Ground state of 5 particles with the inverse-cube repulsion 1/r³ in a 3D harmonic trap

5 identical classical particles move in 3 dimensions, each with the energy U = ρ²/2 at distance ρ from the centre. Each of the 10 pairs adds v = 1/r³, with r the straight-line distance. Enclose the lowest energy E₀ over all configurations.

Bounds are rounded outwards (lower ones down, upper ones up). Gaps come from the printed bounds, and shares of the gap are rounded so that they add up.

The tangent in r² at r = 1.72 gives v ≥ 0.4913 − 0.099644r² (rounded outwards). As Σ_pairs r² ≤ 5 Σρ², each particle is left with U − 0.49822ρ² ≥ 0, and E₀ ≥ 4.913.

The best of 600 numerical descents (point group D3h), with its particles grouped by ρ, and with distances and energies from the unrounded positions:
particles | ρ | nearest r | ΣU | Σv within
5 | 1.08 to 1.16 | 1.582 | 3.0843 | 2.0562
The total, verified and rounded up, gives E₀ ≤ 5.141.

Let K(x, x′) = Σ_m K_m(ρ, ρ′) P_m(cos γ), with Legendre polynomials of the angle γ at the centre. If each K_m is a positive semidefinite form in a few functions of ρ, then Σ_ij K, with i = j included, is a sum of squares. Subtracting it and sharing the one-body terms among the pairs gives E₀ ≥ 10 min [v − 2K(x, x′) + W(x) + W(x′)] with W = [U − K(x, x)]/4. With functions adapted to the trial configuration above, a semidefinite program picks K at sampled positions, and the minimum is then bounded rigorously on small cells, and far out by the growth of U. Its dual, the relaxed optimum, is a pair distribution that no configuration need have. The table gives its (uncertified) particle count and mean ρ. Gaps are relative to 5a|v′(a)| = 3.80, with a = 1.58 the median nearest distance.
functions for m = 0, 1, … | relaxed optimum | lower bound | gap | seconds
2 1 | 5 at 1.08 | 4.923 | 5.7% | 6.4
3 2 1 | 5 at 1.11 | 5.084 | 1.5% | 7.3
4 2 2 1 | 5 at 1.11 | 5.084 | 1.5% | 7.0
4 3 2 1 1 1 | 5 at 1.11 | 5.088 | 1.4% | 9.6
5 3 3 2 2 1 1 1 | 5 at 1.11 | 5.088 | 1.4% | 7.9

A harmonic costs nothing on a thin shell where its own sum vanishes. On the trial's largest row, the unrounded angles give Σ_ij P_m(cos γ) = 0, 0.25, 5.62, 9.77, 2.46, 5.19, 1.66 for m = 1 to 7. Of the best kernel's gap of 0.053 (with shares from unrounded values), 34% is the trial's Σ_ij K, led by m = 2 (22%) and m = 5 (12%). Passing from sampled positions to whole cells loses 1%, and the rest is pairs above the minimum.

In all, 5.088 ≤ E₀ ≤ 5.141, a gap of 1.4% against the tangent's 6.0%.